Kerr modes with hopping on an infinite decorated chain of three sites per cell

The a are boson annihilation operators, with no limit on the numbers n = a†a. H is the sum of h over all shifts of the site numbers by multiples of 3. Enclose the ground-state energy per cell, e₀, for
  (a) h = −2a₁†a₁ − 2a₂†a₂ − 2a₃†a₃ + a₁†²a₁² + a₂†²a₂² + 3a₃†²a₃² − (4a₃†a₁ + 2a₅†a₁ + 8a₁² + a₃†a₂ + 2a₂² + 2a₄†a₃ + 4a₆†a₃ + 2a₃² + h.c.)
  (b) h = −2a₁†a₁ − 2a₂†a₂ + a₃†a₃ + a₁†²a₁² + a₂†²a₂² + a₃†²a₃² − (2a₃†a₁ + 6a₅†a₁ + 4a₁² + 6a₃†a₂ + 6a₄†a₃ + 4a₆†a₃ + h.c.)
  (c) h = 6a₁†a₁ + a₂†a₂ + 2a₃†a₃ + a₁†²a₁² + 3a₂†²a₂² + 2a₃†²a₃² − (3a₃†a₁ + 3a₅†a₁ + 4a₁² + 6a₃†a₂ + 4a₂² + a₄†a₃ + 6a₆†a₃ + h.c.)
  (d) h = 2a₁†a₁ + a₂†a₂ + 2a₁†²a₁² + 2a₂†²a₂² + 3a₃†²a₃² − (3a₃†a₁ + 6a₅†a₁ + 3a₃†a₂ + 3a₂² + 6a₄†a₃ + 3a₆†a₃ + 4a₃² + h.c.)

Bounds are rounded outwards (lower ones down, upper ones up). Percentages come from the rounded numbers as printed.

(a) With |A|² = A†A, put each term that changes the n's into a square:
  (2/3)|2a₁ − 3a₃|² = (8/3)a₁†a₁ + 6a₃†a₃ − (4a₃†a₁ + h.c.)
  (1/3)|2a₁ − 3a₅|² = (4/3)a₁†a₁ + 3a₅†a₅ − (2a₅†a₁ + h.c.)
  |a₂ − a₃|² = a₂†a₂ + a₃†a₃ − (a₃†a₂ + h.c.)
  (1/3)|3a₃ − 2a₄|² = 3a₃†a₃ + (4/3)a₄†a₄ − (2a₄†a₃ + h.c.)
  4|a₃ − a₆|² = 4a₃†a₃ + 4a₆†a₆ − (4a₆†a₃ + h.c.)
  (2/3)|−12 + a₁²|² = 96 + (2/3)a₁†²a₁² − (8a₁² + h.c.)
  (2/5)|−5 + a₂²|² = 10 + (2/5)a₂†²a₂² − (2a₂² + h.c.)
  (1/2)|−4 + a₃²|² = 8 + (1/2)a₃†²a₃² − (2a₃² + h.c.)
Since a†²a² = n(n − 1), what is left, up to shifts, is −114 and a function of each whole number n:
  (1/3)n₁(n₁ − 1) − (22/3)n₁ ≥ −44, at n₁ = 11
  (3/5)n₂(n₂ − 1) − 6n₂ ≥ −18, at n₂ = 5
  (5/2)n₃(n₃ − 1) − 20n₃ ≥ −50, at n₃ = 4
The squares are nonnegative, so adding all this gives e₀ ≥ −226.

For an upper bound, take coherent states with α = (3.5, 2, 2) in every cell, which replace each a and a† by its α. Then ⟨h⟩ = −2·12.25 − 2·4 − 2·4 + 150.0625 + 16 + 3·16 − 8·7 − 4·7 − 16·12.25 − 2·4 − 4·4 − 4·7 − 8·4 − 4·4 = −206.4375.

Hence −226 ≤ e₀ ≤ −206.4375, a gap of 9.5% of the trial energy's depth below the vacuum (at 0).

(b) Take
  2|a₁ − a₃|² = 2a₁†a₁ + 2a₃†a₃ − (2a₃†a₁ + h.c.)
  (1/2)|3a₁ − 4a₅|² = (9/2)a₁†a₁ + 8a₅†a₅ − (6a₅†a₁ + h.c.)
  6|a₂ − a₃|² = 6a₂†a₂ + 6a₃†a₃ − (6a₃†a₂ + h.c.)
  6|a₃ − a₄|² = 6a₃†a₃ + 6a₄†a₄ − (6a₄†a₃ + h.c.)
  4|a₃ − a₆|² = 4a₃†a₃ + 4a₆†a₆ − (4a₆†a₃ + h.c.)
  (4/11)|−11 + a₁²|² = 44 + (4/11)a₁†²a₁² − (4a₁² + h.c.)
What is left, up to shifts, is −44 and
  (7/11)n₁(n₁ − 1) − (29/2)n₁ ≥ −90, at n₁ = 12
  n₂(n₂ − 1) − 16n₂ ≥ −72, at n₂ = 8
  n₃(n₃ − 1) − 21n₃ ≥ −121, at n₃ = 11
So e₀ ≥ −327.

For an upper bound, take coherent states with α = (3.4, 2.8, 3.2) in every cell. Then ⟨h⟩ = −2·11.56 − 2·7.84 + 10.24 + 133.6336 + 61.4656 + 104.8576 − 4·10.88 − 12·9.52 − 8·11.56 − 12·8.96 − 12·10.88 − 8·10.24 = −298.8432.

Hence −327 ≤ e₀ ≤ −298.8432, a gap of 9.4% of the trial energy's depth below the vacuum (at 0).

(c) Take
  3|a₁ − a₃|² = 3a₁†a₁ + 3a₃†a₃ − (3a₃†a₁ + h.c.)
  3|a₁ − a₅|² = 3a₁†a₁ + 3a₅†a₅ − (3a₅†a₁ + h.c.)
  (1/2)|4a₂ − 3a₃|² = 8a₂†a₂ + (9/2)a₃†a₃ − (6a₃†a₂ + h.c.)
  |a₃ − a₄|² = a₃†a₃ + a₄†a₄ − (a₄†a₃ + h.c.)
  6|a₃ − a₆|² = 6a₃†a₃ + 6a₆†a₆ − (6a₆†a₃ + h.c.)
  (2/9)|−9 + 2a₁²|² = 18 + (8/9)a₁†²a₁² − (4a₁² + h.c.)
  (4/3)|−3 + a₂²|² = 12 + (4/3)a₂†²a₂² − (4a₂² + h.c.)
What is left, up to shifts, is −30 and
  (1/9)n₁(n₁ − 1) − n₁ ≥ −25/9, at n₁ = 5
  (5/3)n₂(n₂ − 1) − 10n₂ ≥ −20, at n₂ = 3
  2n₃(n₃ − 1) − (37/2)n₃ ≥ −105/2, at n₃ = 5
So e₀ ≥ −1895/18 ≥ −105.2778.

For an upper bound, take coherent states with α = (2, 1.8, 2.2) in every cell. Then ⟨h⟩ = 6·4 + 3.24 + 2·4.84 + 16 + 3·10.4976 + 2·23.4256 − 6·4.4 − 6·3.6 − 8·4 − 12·3.96 − 8·3.24 − 2·4.4 − 12·4.84 = −89.056.

Hence −105.2778 ≤ e₀ ≤ −89.056, a gap of 18% of the trial energy's depth below the vacuum (at 0).

(d) Take
  3|a₁ − a₃|² = 3a₁†a₁ + 3a₃†a₃ − (3a₃†a₁ + h.c.)
  6|a₁ − a₅|² = 6a₁†a₁ + 6a₅†a₅ − (6a₅†a₁ + h.c.)
  3|a₂ − a₃|² = 3a₂†a₂ + 3a₃†a₃ − (3a₃†a₂ + h.c.)
  6|a₃ − a₄|² = 6a₃†a₃ + 6a₄†a₄ − (6a₄†a₃ + h.c.)
  3|a₃ − a₆|² = 3a₃†a₃ + 3a₆†a₆ − (3a₆†a₃ + h.c.)
  |−3 + a₂²|² = 9 + a₂†²a₂² − (3a₂² + h.c.)
  |−4 + a₃²|² = 16 + a₃†²a₃² − (4a₃² + h.c.)
What is left, up to shifts, is −25 and
  2n₁(n₁ − 1) − 13n₁ ≥ −28, at n₁ = 4
  n₂(n₂ − 1) − 8n₂ ≥ −20, at n₂ = 4
  2n₃(n₃ − 1) − 18n₃ ≥ −50, at n₃ = 5
So e₀ ≥ −123.

For an upper bound, take coherent states with α = (2, 2, 2) in every cell. Then ⟨h⟩ = 2·4 + 4 + 2·16 + 2·16 + 3·16 − 6·4 − 12·4 − 6·4 − 6·4 − 12·4 − 6·4 − 8·4 = −100.

Hence −123 ≤ e₀ ≤ −100, a gap of 23% of the trial energy's depth below the vacuum (at 0).